Testing a trial state with one node for a quadratic-plus-quartic potential in three dimensions

(a) A particle in three dimensions has H = −∇² + V with V = r⁴/2 + r²/2 (ħ²/2m = 1). E₀ < E₁ < … are its levels among radial states. Here ∇²ψ = ψ″ + 2ψ′/r, with weight r². The state ψ = (r − 1)φ with φ = r e^(−3r) has as many nodes as the eigenfunction of E₁, and mean energy C. Prove or refute the claim E₁ ≤ C.
(b) As in (a), with V = r⁴ + r²/2 and ψ = (r − 7/8)φ.
(c) As in (a), with V = 9r⁴ + r²/2, ψ = (r − 2/3)φ and φ = r e^(−4r).

Bounds are rounded outwards (lower ones down, upper ones up), and C is rounded towards E₁. Gaps and percentages come from the rounded numbers as printed.

(a) The variational principle covers the trial state only if it is orthogonal to the exact lowest state. Here ψ′/φ = −3r + 5 − 1/r. Averaging over the normalized φ², ⟨rⁿ⁺¹⟩/⟨rⁿ⟩ = (n + 5)/6, so ⟨1/r²⟩ = 3, ⟨1/r⟩ = 3/2, ⟨r⟩ = 5/6, ⟨r²⟩ = 5/6, ⟨r³⟩ = 35/36, ⟨r⁴⟩ = 35/27, ⟨r⁵⟩ = 35/18 and ⟨r⁶⟩ = 175/54. Then
  norm = ⟨r² − 2r + 1⟩ = 5/6 − 5/3 + 1 = 1/6
  kinetic = ⟨9r² − 30r + 31 − 10/r + 1/r²⟩ = 15/2 − 25 + 31 − 15 + 3 = 3/2
  potential = ⟨r⁶/2 − r⁵ + r⁴ − r³ + r²/2⟩ = 175/108 − 35/18 + 35/27 − 35/36 + 5/12 = 5/12
so C = (3/2 + 5/12)/(1/6) = 23/2 = 11.5.

The harmonic potential V₀ = 9r²/4 has levels eₙ = (3/2)(4n + 3). Since
  V − V₀ + 49/32 = r⁴/2 − 7r²/4 + 49/32 = (1/2)(r² − 7/4)² ≥ 0
min–max gives E₁ ≥ 21/2 − 49/32 = 287/32.

A second Ritz value is always an upper bound. Take φ = e^(−5r²/6) and the orthogonal χ = (r² − 9/10)φ. Matrix elements are taken as (g, Hh) = ∫(g′h′ + Vgh). Averaging over the normalized φ², ⟨rⁿ⁺²⟩/⟨rⁿ⟩ = 3(n + 3)/10, so ⟨r²⟩ = 9/10, ⟨r⁴⟩ = 27/20, ⟨r⁶⟩ = 567/200 and ⟨r⁸⟩ = 15309/2000. Then
  (φ, Hφ) = ⟨r⁴/2 + 59r²/18⟩ = 27/40 + 59/20 = 29/8
  (φ, Hχ) = ⟨r⁶/2 + 509r⁴/180 − 377r²/60⟩ = 567/400 + 1527/400 − 1131/200 = −21/50
  (χ, Hχ) = ⟨r⁸/2 + 107r⁶/45 − 7297r⁴/600 + 2531r²/200⟩ = 15309/4000 + 6741/1000 − 65673/4000 + 22779/2000 = 11079/2000
  ‖χ‖² = ⟨r⁴ − 9r²/5 + 81/100⟩ = 27/20 − 81/50 + 81/100 = 27/50
The Ritz values solve (E − 29/8)(E − 1231/120) = 49/150, so E₀ ≤ 833/120 − √((199/60)² + 49/150) < 3.58 and E₁ ≤ 833/120 + √((199/60)² + 49/150) < 10.31. That is less than C, so the claim is true here.

So 8.96 ≤ E₁ ≤ 10.31, a gap of 20% of the spacing E₁ − E₀ (6.64). Numerically (uncertified) E₁ ≈ 10.201. On the same scale the lower bound misses it by 19%, and the upper by 1.6%.

(b) Here ψ′/φ = −3r + 37/8 − 7/(8r). Averaging over the normalized φ², ⟨rⁿ⁺¹⟩/⟨rⁿ⟩ = (n + 5)/6, so ⟨1/r²⟩ = 3, ⟨1/r⟩ = 3/2, ⟨r⟩ = 5/6, ⟨r²⟩ = 5/6, ⟨r³⟩ = 35/36, ⟨r⁴⟩ = 35/27, ⟨r⁵⟩ = 35/18 and ⟨r⁶⟩ = 175/54. Then
  norm = ⟨r² − 7r/4 + 49/64⟩ = 5/6 − 35/24 + 49/64 = 9/64
  kinetic = ⟨9r² − 111r/4 + 1705/64 − 259/(32r) + 49/(64r²)⟩ = 15/2 − 185/8 + 1705/64 − 777/64 + 147/64 = 75/64
  potential = ⟨r⁶ − 7r⁵/4 + 81r⁴/64 − 7r³/8 + 49r²/128⟩ = 175/54 − 245/72 + 105/64 − 245/288 + 245/768 = 6545/6912
so C = (75/64 + 6545/6912)/(9/64) = 14645/972 > 15.06.

The harmonic potential V₀ = 4r² has levels eₙ = 2(4n + 3). Since
  V − V₀ + 49/16 = r⁴ − 7r²/2 + 49/16 = (r² − 7/4)² ≥ 0
min–max gives E₁ ≥ 14 − 49/16 = 175/16.

Take φ = e^(−9r²/8) and the orthogonal χ = (r² − 2/3)φ. Averaging over the normalized φ², ⟨rⁿ⁺²⟩/⟨rⁿ⟩ = 2(n + 3)/9, so ⟨r²⟩ = 2/3, ⟨r⁴⟩ = 20/27, ⟨r⁶⟩ = 280/243 and ⟨r⁸⟩ = 560/243. Then
  (φ, Hφ) = ⟨r⁴ + 89r²/16⟩ = 20/27 + 89/24 = 961/216
  (φ, Hχ) = ⟨r⁶ + 235r⁴/48 − 197r²/24⟩ = 280/243 + 1175/324 − 197/36 = −337/486
  (χ, Hχ) = ⟨r⁸ + 203r⁶/48 − 575r⁴/36 + 449r²/36⟩ = 560/243 + 7105/1458 − 2875/243 + 449/54 = 2669/729
  ‖χ‖² = ⟨r⁴ − 4r²/3 + 4/9⟩ = 20/27 − 8/9 + 4/9 = 8/27
The Ritz values solve (E − 961/216)(E − 2669/216) = 113569/69984, so E₀ ≤ 605/72 − √((427/108)² + 113569/69984) < 4.25 and E₁ ≤ 605/72 + √((427/108)² + 113569/69984) < 12.56. That is less than C, so the claim is true here.

So 10.93 ≤ E₁ ≤ 12.56, a gap of 20% of the spacing E₁ − E₀ (8.18). Numerically (uncertified) E₁ ≈ 12.412. On the same scale the lower bound misses it by 18%, and the upper by 1.8%.

(c) Here ψ′/φ = −4r + 14/3 − 2/(3r). Averaging over the normalized φ², ⟨rⁿ⁺¹⟩/⟨rⁿ⟩ = (n + 5)/8, so ⟨1/r²⟩ = 16/3, ⟨1/r⟩ = 2, ⟨r⟩ = 5/8, ⟨r²⟩ = 15/32, ⟨r³⟩ = 105/256, ⟨r⁴⟩ = 105/256, ⟨r⁵⟩ = 945/2048 and ⟨r⁶⟩ = 4725/8192. Then
  norm = ⟨r² − 4r/3 + 4/9⟩ = 15/32 − 5/6 + 4/9 = 23/288
  kinetic = ⟨16r² − 112r/3 + 244/9 − 56/(9r) + 4/(9r²)⟩ = 15/2 − 70/3 + 244/9 − 112/9 + 64/27 = 65/54
  potential = ⟨9r⁶ − 12r⁵ + 9r⁴/2 − 2r³/3 + 2r²/9⟩ = 42525/8192 − 2835/512 + 945/512 − 35/128 + 5/48 = 32695/24576
so C = (65/54 + 32695/24576)/(23/288) > 31.73.

The harmonic potential V₀ = 16r² has levels eₙ = 4(4n + 3). Since
  V − V₀ + 27/4 = 9r⁴ − 31r²/2 + 27/4 = 9(r² − 31/36)² + 11/144 ≥ 0
min–max gives E₁ ≥ 28 − 27/4 = 85/4.

Take φ = e^(−9r²/4) and the orthogonal χ = (r² − 1/3)φ. Averaging over the normalized φ², ⟨rⁿ⁺²⟩/⟨rⁿ⟩ = (n + 3)/9, so ⟨r²⟩ = 1/3, ⟨r⁴⟩ = 5/27, ⟨r⁶⟩ = 35/243 and ⟨r⁸⟩ = 35/243. Then
  (φ, Hφ) = ⟨9r⁴ + 83r²/4⟩ = 5/3 + 83/12 = 103/12
  (φ, Hχ) = ⟨9r⁶ + 71r⁴/4 − 191r²/12⟩ = 35/27 + 355/108 − 191/36 = −13/18
  (χ, Hχ) = ⟨9r⁸ + 59r⁶/4 − 185r⁴/6 + 443r²/36⟩ = 35/27 + 2065/972 − 925/162 + 443/108 = 881/486
  ‖χ‖² = ⟨r⁴ − 2r²/3 + 1/9⟩ = 5/27 − 2/9 + 1/9 = 2/27
The Ritz values solve (E − 103/12)(E − 881/36) = 169/24, so E₀ ≤ 595/36 − √((143/18)² + 169/24) < 8.16 and E₁ ≤ 595/36 + √((143/18)² + 169/24) < 24.91. That is less than C, so the claim is true here.

So 21.25 ≤ E₁ ≤ 24.91, a gap of 22% of the spacing E₁ − E₀ (16.5). Numerically (uncertified) E₁ ≈ 24.595. On the same scale the lower bound misses it by 20%, and the upper by 1.9%.